Weighted cluster bounds for the spinless t–V model on the frustrated diamond chain at n = 1/3

Spinless fermions move on an infinite one-dimensional lattice with sites A, B and C in each cell. Each cell's bonds, with the far end's cell offset in brackets, are of two types:
  α (sides): A–B, A–C, B–A(1), C–A(1), with t = 1
  β (short diagonals): B–C, with t = −1
Coordination numbers are 4 for A, and 3 for B and C.

  H = Σ_bonds [−t T_ij + V n_i n_j],

with T_ij = c†_i c_j + h.c. and n_i = c†_i c_i. Here V = 1. There are n = 1/3 fermions per site, or 1 per cell, and e is the ground-state energy per site. How well do clusters of 2 to 14 sites bound e from below?

Bounds are rounded outwards (lower ones down, upper ones up), and levels are rounded down unless marked “about”. Unless stated otherwise, gaps and percentages come from the printed numbers.

Single bonds. Sharing each site's terms equally among its bonds writes H − μ Σ n_i, with μ = −3.4, as a sum of two-site operators h.
  α, 4 per cell (1 = A, 2 = B): h = −T_12 + n_1 n_2 + 0.85 n_1 + (17/15) n_2. With N = 0 to 2 fermions the lowest levels are 0, −0.0184 and 179/60.
  β, 1 per cell (1 = B, 2 = C): h = T_12 + n_1 n_2 + (17/15)(n_1 + n_2). The levels are 0, 2/15 and 49/15.
A cell has ⟨Σ n_i⟩ = 1, so e ≥ [4 × (−0.0184) + 0 − 3.4]/3 ≥ −1.1579.

Upper bounds come from trial states. Uncorrelated sites, filled at random, have energy 5/27. A Hartree–Fock state in a quadrupled cell (densities that differ by up to 0.52 on equivalent sites) gives e ≤ −0.4040. Matrix-product states of bond dimension 16 and 40 give e ≤ −0.4068 and −0.4098. A gap is the distance from a lower bound to −0.4098, relative to the energy 5/27 + 0.4098 ≈ 0.5950 gained over the uncorrelated sites.

Anderson's clusters. Averaging a ground state over the lattice's symmetries keeps its energy and gives equivalent terms equal means. The equivalent sites are B ~ C. So if a cluster operator h has the same total coefficient, for each type of term, as one cell of H − μ Σ n_i, then 3e − μ = ⟨h⟩, which is at least the lowest level λ of h over all sectors of particle number. Each bound has its own best μ, and a cluster's means refer to a mixture of the lowest states of h with the right density. The table gives the lower bound on e when each total is shared equally, and when the shares are optimized. Sites are named by position, so B1 is site B of cell 1.
row | sites | shape | bonds | largest sector | equal weights | optimized | gap | seconds
(a) | A0 B0 C0 | triangle | 2α 1β | 3 | −0.7908 | −0.7908 | 64% | <0.1
(b) | A0 B0 C0 A1 | two triangles | 4α 1β | 6 | −0.5206 | −0.5206 | 19% | <0.1
(c) | B0 C0 A1 B1 C1 | two triangles | 4α 2β | 10 | −0.5724 | −0.5724 | 27% | <0.1
(d) | A0 B0 C0 A1 B1 | two triangles, one dangling site | 5α 1β | 10 | −0.5331 | −0.4905 | 14% | <0.1
(e) | A0 B0 C0 A1 B1 C1 | three triangles | 6α 2β | 20 | −0.5153 | −0.4630 | 8.9% | <0.1
(f) | A0 B0 C0 A1 B1 C1 A2 | four triangles | 8α 2β | 35 | −0.4707 | −0.4525 | 7.2% | <0.1
(g) | B0 C0 A1 B1 C1 A2 B2 C2 | four triangles | 8α 3β | 70 | −0.5107 | −0.4573 | 8.0% | 0.1
(h) | A0 B0 C0 A1 B1 C1 A2 B2 | four triangles, one dangling site | 9α 2β | 70 | −0.4941 | −0.4478 | 6.4% | 0.1
(i) | A0 B0 C0 A1 B1 C1 A2 B2 C2 | five triangles | 10α 3β | 126 | −0.4947 | −0.4366 | 4.5% | 0.2
(j) | A0 B0 C0 A1 B1 C1 A2 B2 C2 A3 | six triangles | 12α 3β | 252 | −0.4537 | −0.4350 | 4.2% | 0.3
(k) | A0 B0 C0 A1 B1 C1 A2 B2 C2 A3 B3 C3 | seven triangles | 14α 4β | 924 | −0.4755 | −0.4308 | 3.5% | 1
(l) | B0 C0 A1 B1 C1 A2 B2 C2 A3 B3 C3 A4 B4 C4 | eight triangles | 16α 5β | 3432 | −0.4732 | −0.4271 | 2.9% | 3
(m) | A0 B0 C0 A1 B1 C1 A2 B2 C2 A3 B3 C3 A4 B4 | eight triangles, one dangling site | 17α 4β | 3432 | −0.4622 | −0.4272 | 2.9% | 4
With equal weights (c), (d), (g), (h), (i), (k), (l) and (m) each lose to some smaller cluster. Optimized, (f) with 7 sites beats every equal-weight row.

Number the sites as listed, from 1. Row (d) has bonds α 12 13 24 34 45, β 23. Its optimized weights, at μ = −0.08, round to
  h = −1.72(T_12 + T_13)/2 − 2.01(T_24 + T_34)/2 − 0.27 T_45 + T_23 + 1.07(n_1 n_2 + n_1 n_3)/2 + 2.15(n_2 n_4 + n_3 n_4)/2 + 0.78 n_4 n_5 + n_2 n_3 + 0.12 n_1 − 0.04 n_4 + 0.3(n_2 + n_3)/2 − 0.14 n_5.
With 0, 1, 2, … fermions the lowest levels are about 0.00, −1.391, −1.393, −1.354, 0.17, 5.24. The proved minimum gives e ≥ [−1.3932 − 0.08]/3 ≥ −0.4911. A separate certificate, not shown, has less rounded coefficients, and its own minimum over all particle numbers gives −0.4905.

Row (e) has bonds α 12 13 24 34 45 46, β 23 56. Its optimized weights, at μ = −0.05, round to
  h = −1.48(T_12 + T_13)/2 − 1.84(T_24 + T_34)/2 − 0.68(T_45 + T_46)/2 + 0.84 T_23 + 0.16 T_56 + 1.09(n_1 n_2 + n_1 n_3)/2 + 1.79(n_2 n_4 + n_3 n_4)/2 + 1.12(n_4 n_5 + n_4 n_6)/2 + 1.02 n_2 n_3 − 0.02 n_5 n_6 + 0.12 n_1 − 0.07 n_4 + 0.2(n_2 + n_3)/2 − 0.1(n_5 + n_6)/2.
The levels are about 0.00, −1.338, −1.339, −1.339, −1.16, 0.48, 5.15. The proved minimum gives e ≥ [−1.3393 − 0.05]/3 = −0.4631. A separate certificate with less rounded coefficients gives −0.4630.

Row (i) has bonds α 12 13 24 34 45 46 57 67 78 79, β 23 56 89. In its certificate, at μ = 0.017, h is the sum over rows of the coefficient times the average of the operators.
operators | equal share | mean at equal shares (uncertified) | optimized coefficient, rounded
T_ij on α bonds, total −4:
  T_12, T_13 | 1/5 | 0.55 | −0.506
  T_24, T_34 | 1/5 | 0.37 | −0.881
  T_45, T_46 | 1/5 | 0.39 | −1.252
  T_57, T_67 | 1/5 | 0.48 | −1.023
  T_78, T_79 | 1/5 | 0.26 | −0.338
T_ij on β bonds, total 1:
  T_23 | 1/3 | 0.37 | 0.357
  T_56 | 1/3 | 0.37 | 0.584
  T_89 | 1/3 | −0.90 | 0.059
n_i n_j on α bonds, total 4:
  n_1 n_2, n_1 n_3 | 1/5 | 0.01 | 0.526
  n_2 n_4, n_3 n_4 | 1/5 | 0.02 | 1.035
  n_4 n_5, n_4 n_6 | 1/5 | 0.02 | 1.125
  n_5 n_7, n_6 n_7 | 1/5 | 0.004 | 0.991
  n_7 n_8, n_7 n_9 | 1/5 | 0.18 | 0.323
n_i n_j on β bonds, total 1:
  n_2 n_3 | 1/3 | 0.00 | 0.387
  n_5 n_6 | 1/3 | 0.00 | 0.56
  n_8 n_9 | 1/3 | 0.10 | 0.053
n_i on A, total −0.017:
  n_1 | 1/3 | 0.46 | −0.043
  n_4 | 1/3 | 0.35 | 0.012
  n_7 | 1/3 | 0.35 | 0.014
n_i on B and C, total −0.034:
  n_2, n_3 | 1/3 | 0.18 | −0.084
  n_5, n_6 | 1/3 | 0.18 | 0.086
  n_8, n_9 | 1/3 | 0.55 | −0.036
The levels are about 0.00, −1.02, −1.327, −1.327, −1.327, −1.327, −1.09, −0.22, 1.61, 4.95. The proved minimum gives e ≥ [−1.3272 + 0.017]/3 ≥ −0.4368. A separate certificate with less rounded coefficients gives −0.4366. Equal weights let ⟨T_56⟩ exceed ⟨T_89⟩ by 1.27, and the optimum brings both to about −0.02.

Reweighting (i) gains 0.0581, or 68% of its gap at equal weights. By the unrounded bounds of separate runs, reweighting only T_ij gives 70% of that gain, only n_i n_j gives 48% and only n_i gives 46%. Reweighting all but T_ij gives 62%, all but n_i n_j gives 86% and all but n_i gives 99%.

The gap 0.0268 of (i) splits among the terms of H by the difference of their uncertified means:
term | coefficient per site | mean in the bound | in the best trial state | part of the gap
T_ij on α bonds | −4/3 | 0.3954 | 0.3574 | 0.0507
T_ij on β bonds | 1/3 | −0.0210 | −0.1086 | −0.0292
n_i n_j on α bonds | 4/3 | 0.0544 | 0.0573 | 0.0039
n_i n_j on β bonds | 1/3 | 0.0753 | 0.0799 | 0.0015
These approximate parts add up to 0.0269.

Result: −0.4271 ≤ e ≤ −0.4098, a gap of 2.9%. The lower bound comes from row (l), by a separate certificate that is not shown.